Ground-state bootstrap of three coupled Kerr oscillators with two-photon driving

Bosonic modes a, b and c have, with no cut-off on the number of quanta,
  H = a†²a² + 2a†a − 0.25(a†² + a²) + b†²b² + 2b†b − 0.25(b†² + b²) + c†²c² + 2c†c − 0.25(c†² + c²) − 0.25(a†²b + b†a²) − 0.25(b†²c + c†b²) − 0.25(a†²c + c†a²).
Bound its lowest eigenvalue E₀ on both sides.

Bounds, including derived ones, are rounded outwards (lower ones down, upper ones up). Widths and growth factors come from the printed numbers, and keep two significant digits.

Means are taken in a ground state, averaged over a → −a and complex conjugation, so they are real. The equations of motion are
  [a, H] = 2a†a² − 0.5a†b − 0.5a†c − 0.5a† + 2a
  [b, H] = 2b†b² − 0.25a² − 0.5b†c − 0.5b† + 2b
  [c, H] = 2c†c² − 0.25a² − 0.25b² − 0.5c† + 2c
Stationarity, ⟨[O, H]⟩ = 0, gives
  O = b: 2⟨b†b²⟩ − 0.25⟨a²⟩ − 0.5⟨c†b⟩ + 1.5⟨b⟩ = 0
  O = c: 2⟨c†c²⟩ − 0.25⟨a²⟩ − 0.25⟨b²⟩ + 1.5⟨c⟩ = 0
  O = a²: 4⟨a†a³⟩ − ⟨a†ab⟩ − ⟨a†ac⟩ + 6⟨a²⟩ − ⟨a†a⟩ − 0.5⟨b⟩ − 0.5⟨c⟩ − 0.5 = 0
  O = b²: 4⟨b†b³⟩ − 0.5⟨a²b⟩ − ⟨b†bc⟩ + 6⟨b²⟩ − ⟨b†b⟩ − 0.5⟨c⟩ − 0.5 = 0
  O = c²: 4⟨c†c³⟩ − 0.5⟨a²c⟩ − 0.5⟨b²c⟩ + 6⟨c²⟩ − ⟨c†c⟩ − 0.5 = 0
No operator lowers the ground energy, so ⟨O†[H, O]⟩ ≥ 0:
  O = a: −2⟨a†²a²⟩ + 0.5⟨b†a²⟩ + 0.5⟨c†a²⟩ + 0.5⟨a²⟩ − 2⟨a†a⟩ ≥ 0
  O = a†: 2⟨a†²a²⟩ − 0.5⟨b†a²⟩ − 0.5⟨c†a²⟩ − 0.5⟨a²⟩ + 6⟨a†a⟩ + 2 ≥ 0
  O = b: −2⟨b†²b²⟩ + 0.25⟨b†a²⟩ + 0.5⟨c†b²⟩ + 0.5⟨b²⟩ − 2⟨b†b⟩ ≥ 0
  O = b†: 2⟨b†²b²⟩ − 0.25⟨b†a²⟩ − 0.5⟨c†b²⟩ − 0.5⟨b²⟩ + 6⟨b†b⟩ + 2 ≥ 0
  O = a†a: ⟨b†a²⟩ + ⟨c†a²⟩ + ⟨a²⟩ ≥ 0
  O = a†b: 2⟨a†²b†a²b⟩ − 2⟨a†b†²ab²⟩ + 0.25⟨a†b†a³⟩ − 0.5⟨b†²a²b⟩ − 0.5⟨b†c†a²b⟩ + 0.5⟨a†c†ab²⟩ − 0.5⟨b†a²b⟩ + 0.5⟨a†ab²⟩ + 4⟨a†b†ab⟩ − 2⟨b†²b²⟩ + 0.25⟨b†a²⟩ + 0.5⟨c†b²⟩ + 0.5⟨b²⟩ ≥ 0

For a short certificate, H equals −0.067 + Σ v†Gv, where the positive pivots of G's Gaussian elimination show that it is a sum of squares:
  v = (c², b², a², c, b, c†, b†, 1), G = [1, 0, 0, 0, 0, 0, 0, −0.08834; 0, 1, 0, −0.25, 0, 0, 0, −0.08185; 0, 0, 1, −0.25, −0.25, 0, 0, −0.0777; 0, −0.25, −0.25, 1.98582, −0.0005, −0.16166, 0.00011, −0.00386; 0, 0, −0.25, −0.0005, 1.98516, −0.00011, −0.16815, −0.002; 0, 0, 0, −0.16166, −0.00011, 0.01418, 0.0005, 0.00386; 0, 0, 0, 0.00011, −0.16815, 0.0005, 0.01484, 0.002; −0.08834, −0.08185, −0.0777, −0.00386, −0.002, 0.00386, 0.002, 0.0229], pivots ≈ 1.0, 1.0, 1.0, 1.9, 1.9, 1.2×10⁻⁴, 1.1×10⁻⁴, 0.0011
    v†Gv = a†²a² + b†²b² + c†²c² − 0.25(a†²b + b†a²) − 0.25(a†²c + c†a²) − 0.25(b†²c + c†b²) − 0.0777(a†² + a²) − 0.25(b†² + b²) + 2b†b − 0.25(c†² + c²) + 2c†c + 0.05192
  v = (a, a†), G = [1.98492, −0.1723; −0.1723, 0.01508], pivots ≈ 2.0, 1.2×10⁻⁴
    v†Gv = −0.1723(a†² + a²) + 2a†a + 0.01508
So E₀ ≥ −0.067.

By themselves, squares O†O with O above degree 2 add nothing, since their leading terms can't cancel. They count in the rows that impose both ⟨O†O⟩ ≥ 0 and ⟨O†[H, O]⟩ ≥ 0. The table has the least and greatest ⟨H⟩ that the constraints allow, for all O up to a degree, from exactly checked semidefinite duals. The width between them is relative to 0.0644, the best upper bound's gain over the best coherent state, whose energy is about 0.

constraints | free moments | lower | upper | width | seconds
squares only | 64 | −0.064479 | none | — | 0.1
both, degree 2 | 123 | −0.064479 | −0.06387 | 0.0095 | 0.6
both, degree 3 | 448 | −0.0643960286 | −0.06439575 | 4.3×10⁻⁶ | 49

A trial state with 18 oscillator states a mode gives E₀ ≤ −0.0643960231. With constraints left out at degree 3, each bound's distance from the opposite end of the best interval, [−0.0643960286, −0.0643960231], grows by the factor in brackets:

restriction | lower | upper
O above degree 2 only annihilates | −0.064430 (×6200) | −0.06414 (×920)
O above degree 2 has at most one creation operator | −0.06439617 (×27) | −0.06428 (×420)
no O above degree 2 mixes modes | −0.0643971 (×200) | −0.0643894 (×24)
⟨O†[H, O]⟩ ≥ 0 only to degree 2, stationarity kept | −0.064396036 (×2.3) | −0.064310 (×310)
⟨O†O⟩ only to degree 2 | −0.064455 (×11000) | −0.064378 (×65)

With ⟨H⟩ at most the trial state's energy, the constraints bound other means, beside uncertified values.

mean of | certified at degree 3 | an optimum with squares only
a†a | [0.007614, 0.007615] | 0.0076
b†b | [0.007646, 0.007647] | 0.0077
c†c | [0.007799, 0.007801] | 0.0078
a†²a² | [0.007694, 0.007695] | 0.0077
a†² + a² | [0.17433, 0.17434] | 0.17
a†b†ab | [0.0001127, 0.0001132] | 0.00027

The vacuum gives E₀ ≤ 0. On the Fock states |0, 0, 0⟩, |0, 0, 1⟩, |0, 0, 2⟩, |0, 2, 0⟩, |2, 0, 0⟩,
  H = [0, 0, −0.25√2, −0.25√2, −0.25√2; 0, 2, 0, −0.25√2, −0.25√2; −0.25√2, 0, 6, 0, 0; −0.25√2, −0.25√2, 0, 6, 0; −0.25√2, −0.25√2, 0, 0, 6],
and the vector (1, 0.02, 0.06, 0.06, 0.06) gives E₀ ≤ −0.0626. The variance of i(a† − a) is in [0.8408, 0.8409], below the vacuum's 1. The covariance of a†a and b†b is positive, in [0.00005446, 0.00005499].